Magnetization steps of spins 1/2 and 1 on a ring of 9 with a dangling site on each vertex

Sites 1…9 have spin s = 1; sites 10…18 have spin s = 1/2. H = Σ J Sᵢ·Sⱼ over 18 bonds:
J = 3 on 1–2, 1–9, 2–3, 3–4, 4–5, 5–6, 6–7, 7–8, 8–9
J = 1 on 1–10, 2–11, 3–12, 4–13, 5–14, 6–15, 7–16, 8–17, 9–18
Bound the lowest energy E(S) of each total spin. With M the total Sᶻ, which M are provably the ground state's in H − hM?

Bounds on E(S) are rounded outwards (lower ones down, upper ones up), and the largest ε is rounded up. Gaps, steps and percentages come from the printed numbers.

The polarized state has E(27/2) = 9×3 + 9×0.5 = 31.5. A magnon Σ uᵢS⁻ᵢ lowers this by ε if εuᵢ = Σⱼ J sⱼ(uᵢ − uⱼ). Here Σⱼ J sⱼ is 6.5 on {1…9} and 1 on {10…18}, which leads to ε(ε − 3/2)(ε² − (21/2)ε + 9)²(ε⁶ − (45/2)ε⁵ + (639/4)ε⁴ − (3699/8)ε³ + (1215/2)ε² − (729/2)ε + 81)² = 0. The largest ε is just under 12.1829 (2-fold). With each spin split into 2s spins 1/2, magnons are bosons whose hard cores and SᶻSᶻ repulsion (J > 0) only raise the energy, so E(27/2 − k) ≥ 31.5 − 12.1829k, and ε is the saturation field.

For S = 13/2, split H − 3M into solvable pieces and their symmetry images, whose minima add up to a lower bound. S(A) sums the spins on the sites A, and a ⊗ b → c gives the sizes of two spins and of their sum. M′ is a piece's own M:
  S₁·S(2,9) is least at 1 ⊗ 2 → 1: −3 [9 images]
  0.5 S₁·S(2,10) − 0.75M′ is least at 1 ⊗ 3/2 → 1/2: 0.5×(−2.5) − 0.75×(1/2) = −1.625 [18 images]
Bonds in several pieces get their full J: 2×1 + 2×0.5 = 3 on 1–2; 2×0.5 = 1 on 1–10 (and bonds equivalent by symmetry). The pieces' fields total 4×0.75 = 3 on 1…9; 2×0.75 = 1.5 on 10…18. The field missing on single spins costs at most 9×1.5×(1/2) = 6.75. The sum is −9×3 − 18×1.625 − 6.75 = −63, so at M = S, E(S) ≥ −63 + 3S.

A moment bound minimizes ⟨H⟩ requiring only ⟨O†O⟩ ≥ 0 for spin polynomials O of a given degree (at degree 3, scalars and vectors on connected sites), and that S² acts as S(S+1) in the moments used. From degree 2 it also uses two facts about a sector's lowest state: ⟨[H, Sᵢ·Sⱼ×Sₖ]⟩ = 0, and ⟨[O, [H, O]]⟩ ≥ 0 for O = Σ c Sᵢ·Sⱼ. At S = 13/2 the sizes are 13 (<0.1 s), 645 (2 s) and 996 (3 s) moments. Certified bounds on E(S), with the pieces retuned for each S:
S | multiplets | magnons ≥ | pieces ≥ | degree 1 ≥ | degree 2 ≥ | degree 3 ≥ | trial ≤
25/2 | 17 | 19.317 | 18.500 | −29.689 | 18.239 | 19.248 | 19.318
23/2 | 144 | 7.134 | 5.500 | −36.876 | 6.310 | 7.221 | 7.811
21/2 | 807 | −5.049 | −7.500 | −42.855 | −4.292 | −3.478 | −2.518
19/2 | 3351 | −17.232 | −20.500 | −47.681 | −13.567 | −12.769 | −11.558
17/2 | 10,944 | −29.415 | −30.500 | −51.453 | −21.498 | −20.752 | −19.381
15/2 | 29,124 | −41.598 | −37.500 | −54.325 | −28.049 | −27.414 | −25.972
13/2 | 64,548 | −53.781 | −43.500 | −56.488 | −33.162 | −32.669 | −31.259
11/2 | 120,672 | −65.964 | −45.000 | −58.121 | −36.798 | −36.418 | −35.255
9/2 | 191,276 | −78.147 | −45.000 | −59.357 | −39.043 | −38.698 | −38.323
7/2 | 256,204 | −90.329 | −45.000 | −60.286 | −40.055 | −39.653 | −39.068
5/2 | 285,120 | −102.512 | −45.000 | −60.965 | −40.647 | −40.251 | −39.693
3/2 | 251,166 | −114.695 | −45.000 | −61.429 | −41.018 | −40.637 | −40.153
1/2 | 148,254 | −126.878 | −45.000 | −61.700 | −41.199 | −40.837 | −40.471

Relative to the spectrum's width, about 31.5 + 40.471 = 71.971, the worst gaps to the trial energies are 120% for magnons (at S = 1/2), 17% for pieces (at S = 13/2), 68% for degree 1 (at S = 25/2), 2.9% for degree 2 (at S = 17/2) and 2.0% for degree 3 (at S = 15/2).

M = S is lowest wherever its trial energy − hS is below the lower bound − hS′ of every other spin S′. That proves these steps below saturation:
  M = 9/2 between h = −38.323 + 39.653 = 1.33 and −36.418 + 38.323 = 1.905
  M = 23/2 between h = 7.811 + 3.478 = 11.289 and 19.317 − 7.811 = 11.506
  M = 25/2 between h = 19.318 − 7.221 = 12.097 and 31.5 − 19.318 = 12.182
The widest of these, at 1/3 of the full M, spans 4.7% of the saturation field. The table leaves M = 1/2, 3/2, 5/2, 7/2, 11/2, 13/2, 15/2, 17/2, 19/2 and 21/2 undecided.